From D towards DQG, one inequality at a time: nitrosyl cyanide (NCNO), (6e, 5o)

The model geometry is planar Cs, with these bond lengths in Å: N1–O 1.20; C–N1 1.31; C–N2 1.16. Angles: O–N1–C 130°, N2–C–N1 162°. Dihedral: O–N1–C–N2 180°. H is the Coulomb Hamiltonian of 6 electrons in the 5 natural orbitals of a ¹A′ CASSCF/cc-pVDZ solution, with 11 inner orbitals (11 a′) kept full. This finite model is defined by its integrals in double precision, and its lower bounds say nothing about the continuum.

Orbitals (Cs labels; main atomic weights):
1 (a′): mixed; O 2s 33%, N1 2s 26%, O 2p 21%
2 (a″): π(C–N); C 2p 45%, N2 2p 32%
3 (a″): π(N1–O); O 2p 50%, N1 2p 28%
4 (a″): π*(N1–O); O 2p 40%, N1 2p 37%
5 (a″): π*(C–N); C 2p 45%, N2 2p 33%

The determinant Φ with occupations |22200⟩ lies at −221.4855 hartree. E is H's lowest singlet eigenvalue, in millihartree (mEh) from there, and −E will be called the correlation energy. Starting from the D lower bound, how much does each short violated inequality of type Q or G buy?

Energy bounds are rounded outwards (lower ones down, upper ones up). The gaps and percentages that follow come from the printed numbers.

⟨H⟩ is linear in the one- and two-electron density matrices (the moments), so its minimum under conditions that every state obeys is a lower bound, here certified in interval arithmetic. The minimizing moments are called the optimum. With annihilators a, occupations n = a†a and their total N, ⟨B†B⟩ ≥ 0 for any linear combination B of monomials aa (D), a†a† (Q) or a†a (G). The moments are spin-invariant, and obey the sum rules ⟨X(N − 6)⟩ = ⟨XS_z⟩ = 0 for X = 1 or a†a.

Full CI (30 ¹A′ functions) gives a state Ψ with the leading weights |22200⟩ 0.900, |22020⟩ 0.051, |21111⟩ 0.022, |20202⟩ 0.0084, |20220⟩ 0.0047, |20211⟩ 0.0038 and occupations 1.995, 1.938, 1.863, 0.148, 0.056. Ψ proves E ≤ −84.543 and is numerically exact, so a lower bound's gap to that is its own slack. D gives E ≥ −1685.1, a gap of 1893% of the correlation energy, and DQG gives E ≥ −86.406 (2.2%, in 0.05 s). Each step below finds a few monomials that expose a violation in the last optimum, imposes the condition on all their combinations (a small block of its matrix), and minimizes again. Progress is given as a share of the way from D to DQG. Moments are uncertified, and those of the D optimum include the occupations 3.000, 2.422, 0.492, 0.078, 0.008.

Step 1. The optimum violates G on orbitals 1 [mixed] and 2 [π(C–N)]. For B = a†₁↑a₂↓, B†B = (1−n₁↑)n₂↓ = n₂↓ − n₁↑n₂↓ has the mean 0.002 in Ψ, but −2.422 in that optimum. Then E ≥ −1454.4, up by 230.7, and 14% of the way.

Step 2. The optimum violates Q on orbital 2 [π(C–N)]. For B = a†₂↑a†₂↓, B†B = (1−n₂↑)(1−n₂↓) = 1 − n₂↑ − n₂↓ + n₂↑n₂↓ has the mean 0.019 in Ψ, but −0.995 in that optimum. Then E ≥ −1290.0, up by 164.4, and 25% of the way.

Step 3. The optimum violates G on orbitals 2 [π(C–N)] and 3 [π(N1–O)]. Take B₁ = a†₂↑a₃↑ and B₂ = a†₃↓a₂↓.
rounded mean of | Ψ | after step 2
B₁†B₁ = (1−n₂↑)n₃↑ = n₃↑ − n₂↑n₃↑ | 0.029 | −0.167
B₂†B₂ = n₂↓(1−n₃↓) = n₂↓ − n₂↓n₃↓ | 0.066 | −0.234
B₁†B₂ = a†₃↑a₂↑a†₃↓a₂↓ = a†₃↑a†₃↓a₂↓a₂↑ | 0.017 | −0.873
The last column's −0.234 for B₂ is already impossible, and the cross term makes it worse. For B = B₁ + B₂, ⟨B†B⟩ = −0.167 − 0.234 − 2×0.873 = −2.147, against 0.129 in Ψ. Then E ≥ −1180.0, up by 110.0, and 32% of the way.

Step 4. The optimum violates Q on orbital 1 [mixed]. For B = a†₁↑a†₁↓, B†B = (1−n₁↑)(1−n₁↓) = 1 − n₁↑ − n₁↓ + n₁↑n₁↓ has the mean 0.002 in Ψ, but −1.073 in that optimum. Then E ≥ −1048.1, up by 131.9, and 40% of the way.

Step 5. The optimum violates Q on orbitals 2 [π(C–N)] and 3 [π(N1–O)]. Take B₁ = a†₂↑a†₂↓ and B₂ = a†₂↑a†₃↓.
rounded mean of | Ψ | after step 4
B₁†B₁ = (1−n₂↑)(1−n₂↓) = 1 − n₂↑ − n₂↓ + n₂↑n₂↓ | 0.019 | 0.000
B₂†B₂ = (1−n₂↑)(1−n₃↓) = 1 − n₂↑ − n₃↓ + n₂↑n₃↓ | 0.013 | −0.085
B₁†B₂ = −(1 − n₂↑)a†₃↓a₂↓ | −0.008 | 0.661
The last column's −0.085 for B₂ is already impossible, and the cross term makes it worse. For B = B₁ − B₂, ⟨B†B⟩ = 0.000 − 0.085 − 2×0.661 = −1.407, against 0.048 in Ψ. Then E ≥ −846.6, up by 201.5, and 52% of the way.

Step 6. The optimum violates Q on orbitals 1 [mixed], 3 [π(N1–O)] and 4 [π*(N1–O)]. Take B₁ = a†₁↑a†₃↓ and B₂ = a†₁↑a†₄↓.
rounded mean of | Ψ | after step 5
B₁†B₁ = (1−n₁↑)(1−n₃↓) = 1 − n₁↑ − n₃↓ + n₁↑n₃↓ | 0.000 | 0.042
B₂†B₂ = (1−n₁↑)(1−n₄↓) = 1 − n₁↑ − n₄↓ + n₁↑n₄↓ | 0.000 | −0.015
B₁†B₂ = −(1 − n₁↑)a†₄↓a₃↓ | 0.000 | −0.468
The last column's −0.015 for B₂ is already impossible, and the cross term makes it worse. For B = B₁ + B₂, ⟨B†B⟩ = 0.042 − 0.015 − 2×0.468 = −0.909, against 0.000 in Ψ. Then E ≥ −689.8, up by 156.8, and 62% of the way.

Step 7. The optimum violates G on orbitals 3 [π(N1–O)] and 4 [π*(N1–O)]. Take B₁ = a†₄↓a₃↓ and B₂ = a†₃↑a₄↑.
rounded mean of | Ψ | after step 6
B₁†B₁ = n₃↓(1−n₄↓) = n₃↓ − n₃↓n₄↓ | 0.915 | 0.277
B₂†B₂ = (1−n₃↑)n₄↑ = n₄↑ − n₃↑n₄↑ | 0.058 | 0.018
B₁†B₂ = a†₃↓a₄↓a†₃↑a₄↑ = a†₃↑a†₃↓a₄↓a₄↑ | −0.218 | −0.583
In the last column the cross term's size exceeds the Cauchy–Schwarz limit √(0.277×0.018) = 0.071. For B = B₁ + B₂, ⟨B†B⟩ = 0.277 + 0.018 − 2×0.583 = −0.871, against 0.537 in Ψ. Then E ≥ −677.2, up by 12.6, and 63% of the way.

Step 8. The optimum violates G on orbitals 1 [mixed], 2 [π(C–N)] and 3 [π(N1–O)]. Take B₁ = a†₃↑a₁↓ and B₂ = a†₂↑a₁↓.
rounded mean of | Ψ | after step 7
B₁†B₁ = n₁↓(1−n₃↑) = n₁↓ − n₁↓n₃↑ | 0.069 | 0.001
B₂†B₂ = n₁↓(1−n₂↑) = n₁↓ − n₁↓n₂↑ | 0.031 | −0.065
B₁†B₂ = −n₁↓a†₂↑a₃↑ | 0.000 | 0.373
The last column's −0.065 for B₂ is already impossible, and the cross term makes it worse. For B = B₁ − B₂, ⟨B†B⟩ = 0.001 − 0.065 − 2×0.373 = −0.810, against 0.100 in Ψ. Then E ≥ −649.3, up by 27.9, and 65% of the way.

Step 9. The optimum violates G on orbitals 2 [π(C–N)] and 3 [π(N1–O)]. Take B₁ = a†₂↑a₂↓ and B₂ = a†₃↑a₂↓.
rounded mean of | Ψ | after step 8
B₁†B₁ = (1−n₂↑)n₂↓ = n₂↓ − n₂↑n₂↓ | 0.012 | −0.017
B₂†B₂ = n₂↓(1−n₃↑) = n₂↓ − n₂↓n₃↑ | 0.055 | −0.042
B₁†B₂ = −n₂↓a†₃↑a₂↑ | 0.008 | −0.524
The last column's −0.042 for B₂ is already impossible, and the cross term makes it worse. For B = B₁ + B₂, ⟨B†B⟩ = −0.017 − 0.042 − 2×0.524 = −1.107, against 0.083 in Ψ. Then E ≥ −612.9, up by 36.4, and 67% of the way.

Step 10. The optimum violates G on orbitals 1 [mixed], 4 [π*(N1–O)] and 5 [π*(C–N)]. Take B₁ = a†₄↑a₁↓ and B₂ = a†₅↑a₁↓.
rounded mean of | Ψ | after step 9
B₁†B₁ = n₁↓(1−n₄↑) = n₁↓ − n₁↓n₄↑ | 0.925 | 0.069
B₂†B₂ = n₁↓(1−n₅↑) = n₁↓ − n₁↓n₅↑ | 0.970 | 0.066
B₁†B₂ = −n₁↓a†₅↑a₄↑ | 0.001 | 0.459
In the last column the cross term's size exceeds the Cauchy–Schwarz limit √(0.069×0.066) = 0.067. For B = B₁ − B₂, ⟨B†B⟩ = 0.069 + 0.066 − 2×0.459 = −0.783, against 1.893 in Ψ. Then E ≥ −607.9, up by 5.0, and 67% of the way.

Some later steps, taken in the same way:
step | type | the block's lowest eigenvalue | E ≥ | of the way | gap over −E
15 | Q | −0.26 | −489.6 | 75% | 479%
20 | Q | −0.16 | −416.8 | 79% | 393%
30 | Q | −0.15 | −323.0 | 85% | 282%
40 | Q | −0.12 | −253.6 | 90% | 200%

At step 10, withdrawing the block of step 1, 2, 3, 4, 5, 6, 7, 8, 9 or 10 would cost under 0.1, under 0.1, 105.8, 62.1, 82.8, 212.0, under 0.1, 66.0, 37.7 or 5.0 mEh. After step 40, the whole matrices still have an eigenvalue of −0.28 in Q and −0.71 in G.